Two qubits with ZZ coupling, and one mode with rotating-wave coupling

With Pauli matrices X, Y, Z and an untruncated oscillator a, in units of a's quantum,
H = 0.5(Z₁ + Z₂) + Z₁Z₂ + a†a + [(0.5X₂ − 0.5iY₂)a† + h.c.].
Bound the ground energy E from below, by sums of squares and by constraints on the ground state's moments.

Bounds are rounded outwards (lower ones down, upper ones up). Gaps and percentages come from the printed numbers.

H is real and commutes with Z₁ and Z₂(−1)^(a†a). A Ritz state with up to 2 quanta gives E ≤ −1.41421356, which is S ≈ 0.414 below the uncoupled level at −1.000. Dropping the square A†A with A = 0.5X₂ − 0.5iY₂ + a leaves −0.5 + 0.5Z₁ + Z₁Z₂, so E ≥ −2.0000, a gap of 1.4 S.

Any other squares A†A may be dropped too, if what remains acts on the qubits alone. Letting A combine a, a† and qubit operators of the same symmetry gives −1.5001, closing 85% of that gap. Further terms in A, the best pair first, with the runners-up in brackets:
Z₂a and Z₂a†: −1.41421357, 99.999998% closed (in their place, the pair with Z₁Z₂a would reach about −1.41421357 and that with Z₁a −1.49999993).

Pruned and rounded, such a certificate is H = R + Σ Qᵢⱼvᵢ†vⱼ, with Q positive semidefinite and given by its lower triangle:
v = (X₂, iY₂, iZ₁Y₂, a, a†, Z₂a, Z₂a†),
Q = [0.495; −0.044, 0.103; −0.355, 0.055, 0.306; 0.221, −0.111, −0.125, 0.439; 0.167, 0.001, −0.125, 0.049, 0.061; −0.221, 0.111, 0.125, −0.061, −0.049, 0.439; 0.167, 0.001, −0.125, 0.049, 0.061, −0.049, 0.061].
Expanding reproduces H's terms with oscillators, here up to adjoints:
X₂a: 0.221 + 0.167 + 0.111 + 0.001 = 0.5
iY₂a: 0.221 + 0.167 + 0.111 + 0.001 = 0.5
a†a: 0.439 + 0.061 + 0.439 + 0.061 = 1
Z₁X₂a: 0.125 − 0.125 = 0
iZ₁Y₂a: 0.125 − 0.125 = 0
a²: 0.049 − 0.049 = 0
Z₂a²: 0.049 − 0.049 = 0
Z₂a†a: −2·0.061 + 2·0.061 = 0
What remains is R = −1.026 + 0.39Z₁ + 0.29Z₂ + 0.29Z₁Z₂, whose lowest eigenvalue gives E ≥ −1.416. This short version closes 99.7% of the first gap.

Allowing every A that is linear in the oscillator is the same as minimizing ⟨H⟩ over moments of degree 2 with all ⟨A†A⟩ ≥ 0, and gives −1.41421357. An eigenstate also has ⟨[H, O]⟩ = 0.
A ground state has ⟨O†[H, O]⟩ ≥ 0 as well, since O cannot lower its energy. One case limits the fourth moment:
O = a²: ⟨X₂a†²a − iY₂a†²a + 2a†²a²⟩ ≤ 0.

With O running over the products whose commutator fits the degree, and ⟨Oᵢ†[H, Oⱼ]⟩ a positive matrix, these constraints leave the bound at −1.41421357, a gap of 2.4e-8 S, both at degree 2 (15 moments, 20 ms) and at degree 4 (35 moments, 40 ms). The solver's residuals are bounded with the ground state's ‖aᵏψ‖ ≤ 1, which follows from taking those powers for O. Maximizing ⟨H⟩ under all the constraints gives E ≤ −1.4142135 with no trial state.

With ⟨H⟩ held below the Ritz bound, the squares and commutators of degree 4, with the limits on fourth moments, enclose these moments of the equal mixture of ground states:
moment | optimum with squares of degree 2 (uncertified) | proved
⟨Z₁⟩ | −1.000 | [−1.0000, −0.9999]
⟨Z₂⟩ | 0.707 | [0.7071, 0.7072]
⟨Z₁Z₂⟩ | −0.707 | [−0.7072, −0.7071]
⟨X₂a⟩ | −0.354 | [−0.3536, −0.3535]
⟨iY₂a⟩ | −0.354 | [−0.3536, −0.3535]
⟨a²⟩ | within 1e-4 of 0 | [−0.0001, 0.0001]
⟨a†a⟩ | 0.146 | [0.1464, 0.1465]